A lower bound from overlapping impurity models for an acyclic C₁₄H₁₆ non-Kekulé diradical in the Hubbard model

The molecule is C₁₄H₁₆, with the SMILES [CH2]C(=C)C=CC=C(C=CC=C)C([CH2])=C. Its 14 carbons, numbered in that order, have one π orbital each, and the 13 bonds are 1–2–3, 4–5–…–11, 12–13, 2–4, 7–12 and 12–14. The Hamiltonian is H = −t Σ hᵢⱼ + U Σ nᵢ↑nᵢ↓, where hᵢⱼ = Σσ (c†ᵢσ cⱼσ + h.c.) hops along a bond. Here t = 1 and U = 2, so energies are in units of t.

We bound E₀, the lowest energy of this finite lattice model with 14 π electrons, by writing H as small impurity models plus free electrons.

Bounds are rounded outwards (lower ones down, upper ones up, after a tiny safety margin that can shift even round values). Gaps and their percentages come from the printed numbers.

The Hückel levels are ±2.158, ±1.868, ±1.575, ±1.253, ±0.845, ±0.297 and 0 (twice), so 14 free electrons leave an open shell, with two in the two orbitals at 0. The best determinant found, which breaks spin symmetry with |n↑ − n↓| up to 0.73, gives −9.851 and a matrix-product state of bond dimension 320 gives E₀ ≤ −10.628. The difference, 0.777, serves as the correlation energy.

Let P be the spin-summed density matrix of free electrons at a temperature τ. For τ = 0.5, the best of seven tried for single atoms, the chemical potential is 0.00 and the occupations, each rounded from its full value, are 1.97, 1.95, 1.92, 1.85, 1.69, 1.29, 1.00 (×2), 0.71, 0.31, 0.15, 0.08, 0.05 and 0.03. In P, atom i is tied to just one other orbital, its bath fᵢ ∝ Σ Pᵢⱼcⱼ over j ≠ i. Since 2n↑n↓ = (n − 1)² + (n − 1), we take from H, for each atom, the two-orbital piece (nᵢ − 1)² − vΣσ(c†ᵢσfᵢσ + h.c.), with fᵢ normalized. What remains has no interaction, and the lowest energies of all the parts add up to a lower bound, although the fᵢ overlap. A piece's lowest energy is 0.5 − √(0.25 + 4v²). Below, fᵢ is row i of 100P, rounded and without its smallest entries, for the first of the equivalent atoms; v is tuned; and the slack is the piece's mean in the symmetry-averaged trial state less its bound.

atoms | fᵢ ∝ | v | energy ≥ | slack
1, 3 | 56c₂ − 9c₅ | 0.24 | −0.1932 | 0.108
2 | 56c₁ + 56c₃ + 47c₄ − 7c₆ | 0.91 | −1.3875 | 0.071
4 | 58c₅ + 47c₂ − 9c₇ | 0.42 | −0.4776 | 0.105
5 | 58c₄ + 56c₆ − 9c₁ − 9c₃ − 8c₈ − 6c₁₂ | 0.6 | −0.8001 | 0.067
6 | 56c₅ + 51c₇ − 8c₉ − 8c₁₃ − 8c₁₄ − 7c₂ | 0.42 | −0.4776 | 0.099
7 | 51c₆ + 51c₈ + 41c₁₂ − 9c₄ − 8c₁₀ | 0.55 | −0.7084 | 0.105
8 | 58c₉ + 51c₇ − 12c₁₁ − 8c₅ − 8c₁₃ − 8c₁₄ | 0.48 | −0.5825 | 0.070
9 | 58c₈ + 53c₁₀ − 8c₆ − 6c₁₂ | 0.46 | −0.5471 | 0.094
10 | 65c₁₁ + 53c₉ − 8c₇ | 0.63 | −0.8556 | 0.052
11 | 65c₁₀ − 12c₈ | 0.34 | −0.3441 | 0.058
12 | 57c₁₃ + 57c₁₄ + 41c₇ − 6c₅ − 6c₉ | 0.92 | −1.4068 | 0.071
13, 14 | 57c₁₂ − 8c₆ − 8c₈ | 0.25 | −0.2072 | 0.108

The 14 pieces add up to at least −8.3881. H's one-body matrix less theirs has eigenvalues e = ±0.860, ±0.500, ±0.321, ±0.129, ±0.025, ±0.0001 and 0 (twice), and the remainder is Σ e(n − 1) over those orbitals. With 14 electrons Σ e(n − 1) is at least −3.671, so E₀ ≥ −3.671 − 8.3881 = −12.0591. The 14 pieces' slacks add up to 1.224, which is 86% of the 1.4311 between this and the upper bound.

With P unrounded, τ sets how far the baths reach. A piece can also be a bond with its baths (orthogonalized to it and each other), any one-body terms and tuned shares of U. Each bound is found and verified in about 0.2 s for atoms and 0.8 s for bonds, and gaps are shares of the correlation energy.

τ | neighbours' share of Σ Pᵢⱼ², i ≠ j | E₀ ≥ from 14 atoms | gap | E₀ ≥ from 13 bonds | gap
0.1 | 88% | −12.674 | 263% | −11.153 | 68%
0.2 | 92% | −12.324 | 218% | −11.169 | 70%
0.3 | 94% | −12.112 | 191% | −11.146 | 67%
0.5 | 97% | −12.062 | 185% | −11.048 | 54%
0.7 | 99% | −12.165 | 198% | −11.017 | 50%
1 | 99.6% | −12.299 | 215% | −11.057 | 55%
2 | >99.9% | −12.468 | 237% | −11.167 | 69%

At τ = 0.7, the 15 connected triples with their baths (up to six orbitals, 30 s) give E₀ ≥ −10.810, a gap of 23%. Without baths, the bounds and gaps are −15.994 (691%) for atoms, −14.191 (459%) for bonds, −12.383 (226%) for triples and −11.191 (72%) for connected sets of four. At best, −10.810 ≤ E₀ ≤ −10.628. At other U, the best of those temperatures give:

U | best determinant | E₀ ≤ | τ | E₀ ≥ from atoms | gap | τ | E₀ ≥ from bonds | gap
1 | −12.786 | −13.031 | 0.2 | −13.770 | 302% | 0.1 | −13.204 | 71%
4 | −6.035 | −7.305 | 1 | −9.331 | 160% | 1 | −7.832 | 41%
8 | −3.191 | −4.192 | 2 | −5.922 | 173% | 2 | −4.629 | 44%